Anticommuting sets for a compass model on an infinite decorated chain of three sites per cell

Each site has a spin ½ with Pauli matrices X, Y, Z, and a string is a product of these. H is the sum of h over all shifts of the site numbers by multiples of 3. Enclose the ground-state energy per cell, e₀, for
  (a) h = 2Y₁Y₃ + 3Z₂Z₃ + 3X₂X₄ + 2Y₂Y₅ + 3X₂X₆ + X₃X₆
  (b) h = Y₁Y₃ + Z₂Z₃ + X₂X₄ + X₂X₅ + Z₂Z₆ + X₃X₆

Bounds are rounded outwards (lower ones down, upper ones up). Percentages come from the rounded numbers as printed.

(a) Giving each term its own lowest eigenvalue, e₀ ≥ −14. After averaging the state over shifts, a string and its shifts have the same mean. These terms anticommute:
  Y₁Y₃ with Z₂Z₃, X₃X₆
  Z₂Z₃ with X₂X₄, Y₂Y₅, X₂X₆, X₃X₆
  X₂X₄ with Y₂Y₅, Y₄Y₆
  Y₂Y₅ with X₂X₆, Z₅Z₆, X₅X₇, X₅X₉
  X₂X₆ with Y₄Y₆, Z₅Z₆
  X₃X₆ with Y₄Y₆, Z₅Z₆
A sum Σ aP of mutually anticommuting strings squares to Σ a², so it is at least −√(Σ a²). Splitting the terms into such groups,
  3Z₂Z₃ + 3X₂X₄ + 2Y₂Y₅ ≥ −√(9 + 9 + 4) = −√22
  3X₂X₆ + 2Y₄Y₆ ≥ −√(9 + 4) = −√13
  X₃X₆ ≥ −1
and e₀ ≥ −1 − √13 − √22 ≥ −9.2960.

Putting a = ⟨P⟩ gives Σ⟨P⟩² ≤ 1 on any such set. These inequalities can be added with weights, even where the sets overlap. The weighted sets
  6 × {Z₂Z₃, X₂X₄, Y₂Y₅}
  1 × {Z₂Z₃, Y₂Y₅, X₂X₆}
  2 × {Y₁Y₃, Z₂Z₃, X₃X₆}
  5 × {X₂X₆, Y₄Y₆, Z₅Z₆}
add up to 7⟨Y₁Y₃⟩² + 14⟨Z₂Z₃⟩² + 6⟨X₂X₄⟩² + 7⟨Y₂Y₅⟩² + 6⟨X₂X₆⟩² + 2⟨X₃X₆⟩² ≤ 14. By Cauchy–Schwarz, with each squared coupling divided by its coefficient in that sum,
  ⟨h⟩² ≤ 14·(4/7 + 9/14 + 9/6 + 4/7 + 9/6 + 1/2) = 74,
so e₀ ≥ −√74 ≥ −8.6024.

For an upper bound, take these blocks side by side (unnormalized, with Z = 1 on ↑), repeated every six sites:
  4|↑↑↑⟩ − 3|↑↑↓⟩ − 3|↑↓↑⟩ + 4|↑↓↓⟩ + 4|↓↑↑⟩ − 3|↓↑↓⟩ − 3|↓↓↑⟩ + 4|↓↓↓⟩ on sites 2, 4 and 6, with ⟨Y₂⟩ = ⟨Z₂⟩ = ⟨Z₆⟩ = 0, ⟨X₆⟩ = ⟨X₂X₄⟩ = ⟨X₂X₆⟩ = −24/25, ⟨Y₄Y₆⟩ = −7/25
  4|↑↑↑⟩ + 3|↑↑↓⟩ + 3|↑↓↑⟩ + 4|↑↓↓⟩ − 4|↓↑↑⟩ − 3|↓↑↓⟩ − 3|↓↓↑⟩ − 4|↓↓↓⟩ on sites 5, 7 and 9, with ⟨Y₅⟩ = ⟨Z₅⟩ = ⟨Z₉⟩ = 0, ⟨X₉⟩ = 24/25, ⟨X₅X₇⟩ = ⟨X₅X₉⟩ = −24/25, ⟨Y₇Y₉⟩ = −7/25
A term's mean is the product of its parts' means in the blocks. The terms of h and of its shift by 3 give e₀ ≤ [2·(−7/25) + 3·(−24/25) + 3·(−24/25) + (24/25)·(−24/25) + 2·(−7/25) + 3·(−24/25) + 3·(−24/25) + (−24/25)·(24/25)]/2 = −7.2416.

Hence −8.6024 ≤ e₀ ≤ −7.2416, a gap of 19% of the trial energy's depth below the spectrum's mean (at 0). A ring of 12 sites gives −7.870 (uncertified).

(b) Term by term, e₀ ≥ −6. These terms anticommute:
  Y₁Y₃ with Z₂Z₃, X₃X₆
  Z₂Z₃ with X₂X₄, X₂X₅, X₃X₆
  X₂X₄ with Z₂Z₆, Y₄Y₆
  X₂X₅ with Z₂Z₆, Z₅Z₆, Z₅Z₉
  Z₂Z₆ with X₃X₆, Y₄Y₆, X₆X₉
  X₃X₆ with Y₄Y₆, Z₅Z₆
Grouping the terms,
  Z₂Z₃ + Y₁Y₃ + X₃X₆ ≥ −√(1 + 1 + 1) = −√3
  X₂X₅ + Z₂Z₆ ≥ −√(1 + 1) = −√2
  X₂X₄ ≥ −1
and e₀ ≥ −1 − √2 − √3 ≥ −4.1463.

The weighted sets
  1 × {Z₂Z₃, X₂X₅}
  2 × {Y₁Y₃, Z₂Z₃, X₃X₆}
  1 × {X₂X₅, Z₂Z₆}
  2 × {X₂X₄, Z₂Z₆, Y₄Y₆}
add up to 4⟨Y₁Y₃⟩² + 3⟨Z₂Z₃⟩² + 2⟨X₂X₄⟩² + 2⟨X₂X₅⟩² + 3⟨Z₂Z₆⟩² + 2⟨X₃X₆⟩² ≤ 6. By Cauchy–Schwarz,
  ⟨h⟩² ≤ 6·(1/4 + 1/3 + 1/2 + 1/2 + 1/3 + 1/2) = 29/2,
so e₀ ≥ −√58/2 ≥ −3.8079.

For an upper bound, start from the uniform mixture with X₂X₄ = X₂X₅ = X₃X₆ = −1, repeated every three sites. With c = cos θ and s = sin θ, U = exp(iθG/2) has U†PU = cP + i·sPG if P anticommutes with G. Apply U, with all its repeats, in turn for
  G = X₂Z₄Y₆, c₁ = 24/25, s₁ = −7/25
  G = Y₂X₄Z₆, c₂ = 40/41, s₂ = 9/41
  G = Y₂Z₃X₄, c₃ = 40/41, s₃ = 9/41
Only products of the fixed strings have nonzero means in the starting state, so ⟨Y₁Y₃⟩ = s₁c₃² = −448/1681, ⟨Z₂Z₃⟩ = −c₁c₂s₃ = −1728/8405, ⟨X₂X₄⟩ = −c₁c₂c₃ = −1536/1681, ⟨X₂X₅⟩ = −c₂²c₃² = −2560000/2825761, ⟨Z₂Z₆⟩ = −c₁s₂c₃ = −1728/8405, ⟨X₃X₆⟩ = −c₁²c₂²c₃² = −2359296/2825761. This gives ⟨h⟩ = −448/1681 − 1728/8405 − 1536/1681 − 2560000/2825761 − 1728/8405 − 2359296/2825761 ≤ −3.3323.

Hence −3.8079 ≤ e₀ ≤ −3.3323, a gap of 14% of the trial energy's depth below the spectrum's mean (at 0). A ring of 12 sites gives −3.397.